SU(3) electrons at fillings 2/5, 3/5 and 3/2 of the lowest Landau level, with Rytova–Keldysh screening

Electrons with three degenerate flavours on the infinite plane are confined to the lowest Landau level, with ν particles per flux quantum. Lengths are in magnetic lengths ℓ, and energies in e²/ℓ. The sheet is polarizable, with screening length 1.5. The pair potential is v(r) = ∫₀^∞ exp(−z) dz/√(r² + 2.25z²), with transform v̂(k) = 2π/(k(1 + 1.5k)). We bound ε, the least interaction energy per particle less the uniform mean field, over all flavour states, in this projected model.

Bounds are rounded outwards: lower ones and their terms down, and upper ones (the trial states' energies) up. Gaps and percentages come from the printed numbers.

The guiding centres Rⱼ have a structure factor s = ⟨|Σⱼ exp(ik·Rⱼ)|²⟩/N ≥ 0, averaged over angles and without the mean density's peak. Write x = k² and [f] = ∫s f exp(−x/2) dx. A particle has on average aₘ = 2ν − 2(−1)ᵐ + [Lₘ] ≥ 0 partners of relative angular momentum m, with Laguerre's Lₘ(x). Swapping a pair's flavours gives −(−1)ᵐ, so the SU(3) generators' structure factor, also nonnegative, has moments [Lₘ]′ = 16/3 − (4/3)aₘ for even m and −16/3 + (2/3)aₘ for odd m. With U = v̂/(4π), ε = ε₀ + [U]/2, where ε₀ = −½∫U exp(−x/2) dx = −0.33301, rounded down. Since s ≥ 0, any W ≤ U has [W] ≤ [U], and any Y ≥ 0 has [Y] ≥ 0. A certificate is a W whose moment the constraints bound from below. Interval arithmetic proves each inequality for all x > 0.

ν = 2/5.
W = 0.1177L₀ + 0.0191L₁ = 0.1368 − 0.0191x ≤ U

x | 0.5 | 1 | 2 | 3.3 | 7 | 10 | 15
U | 0.3431 | 0.2000 | 0.1133 | 0.0739 | 0.0380 | 0.0275 | 0.0190
W | 0.1273 | 0.1177 | 0.0986 | 0.0738 | 0.0031 | −0.0542 | −0.1497

So [W] = 0.1972 − 0.2736ν + 0.1177a₀ + 0.0191a₁, and ε ≥ −0.33301 + 0.04388 = −0.28913.

ν = 3/5.
W = 0.0877L₀ + 0.0091L₁ = 0.0968 − 0.0091x ≤ U

x | 0.5 | 1 | 2 | 5 | 7 | 10 | 15
U | 0.3431 | 0.2000 | 0.1133 | 0.0514 | 0.0380 | 0.0275 | 0.0190
W | 0.0923 | 0.0877 | 0.0786 | 0.0513 | 0.0331 | 0.0058 | −0.0397

So [W] = 0.1572 − 0.1936ν + 0.0877a₀ + 0.0091a₁, and ε ≥ −0.33301 + 0.02052 = −0.31249.

ν = 3/2. No short certificate was found that gains much.

Upper bounds come from Hartree–Fock states with full flavours and one partly filled. Uniform occupation f of a flavour gives its particles fε₀.

State | ν = 2/5 | ν = 3/5 | ν = 3/2
uniform occupation | −0.1332 | −0.1998 | −0.2775
stripes | −0.2444 (period 4.3) | −0.2739 (period 4.3) | −0.3088 (period 4.3)
triangular Wigner crystal | −0.2583 | −0.2832 (of holes) | −0.3112
triangular crystal of 2-particle bubbles | −0.2470 | −0.2756 (of holes) | −0.3100

Optimized lower bounds follow, first from the pair constraints up to a given m, and last with one group of them left out.

Constraints | ν = 2/5 | ν = 3/5 | ν = 3/2 | Time
s ≥ 0 alone | −0.3331 | −0.3331 | −0.3331 | –
m ≤ 1 | −0.2891 | −0.3125 | −0.3331 | 0.06 s
m ≤ 3 | −0.2871 | −0.3125 | −0.3331 | 0.05 s
m ≤ 5 | −0.2871 | −0.3124 | −0.3331 | 0.06 s
m ≤ 7 | −0.2870 | −0.3122 | −0.3331 | 0.08 s
m ≤ 11 | −0.2870 | −0.3122 | −0.3331 | 0.1 s
m ≤ 15 | −0.2870 | −0.3122 | −0.3331 | 0.2 s
m ≤ 19 | −0.2869 | −0.3122 | −0.3331 | 0.2 s
m ≤ 18 without aₘ ≥ 0 | −0.3331 | −0.3331 | −0.3331 | –
m ≤ 19 without the flavour channel | −0.2870 | −0.3122 | −0.3331 | –

With gaps relative to the best trial energy:
At ν = 2/5, −0.2869 ≤ ε ≤ −0.2583 (11%); at maximal polarization, the pair constraints of the one partly filled flavour give ε ≥ −0.2856.
At ν = 3/5, −0.3122 ≤ ε ≤ −0.2832 (10%); at maximal polarization, the pair constraints of the one partly filled flavour give ε ≥ −0.3015.
At ν = 3/2, −0.3331 ≤ ε ≤ −0.3112 (7.0%); at maximal polarization, the pair constraints of the one partly filled flavour give ε ≥ −0.3220.

The first amplitudes at the relaxations' optima are uncertified, and 0 means under 0.0005. They're left out for ν = 3/2.

m | 0 | 1 | 2 | 3 | 4 | 5 | 6 | 7
pseudopotential Vₘ | 0.534 | 0.357 | 0.288 | 0.248 | 0.222 | 0.202 | 0.187 | 0.175
ν = 2/5: aₘ with pair constraints | 0 | 0 | 0 | 0.19 | 5.44 | 0.31 | 0 | 0
in the best trial state | 0 | 0.58 | 0 | 2.01 | 0 | 2.12 | 0 | 1.28
ν = 3/5: aₘ with pair constraints | 0 | 0 | 2.41 | 3.68 | 0 | 0 | 0 | 0
in the best trial state | 0 | 1.72 | 0 | 2.67 | 0 | 2.74 | 0 | 2.19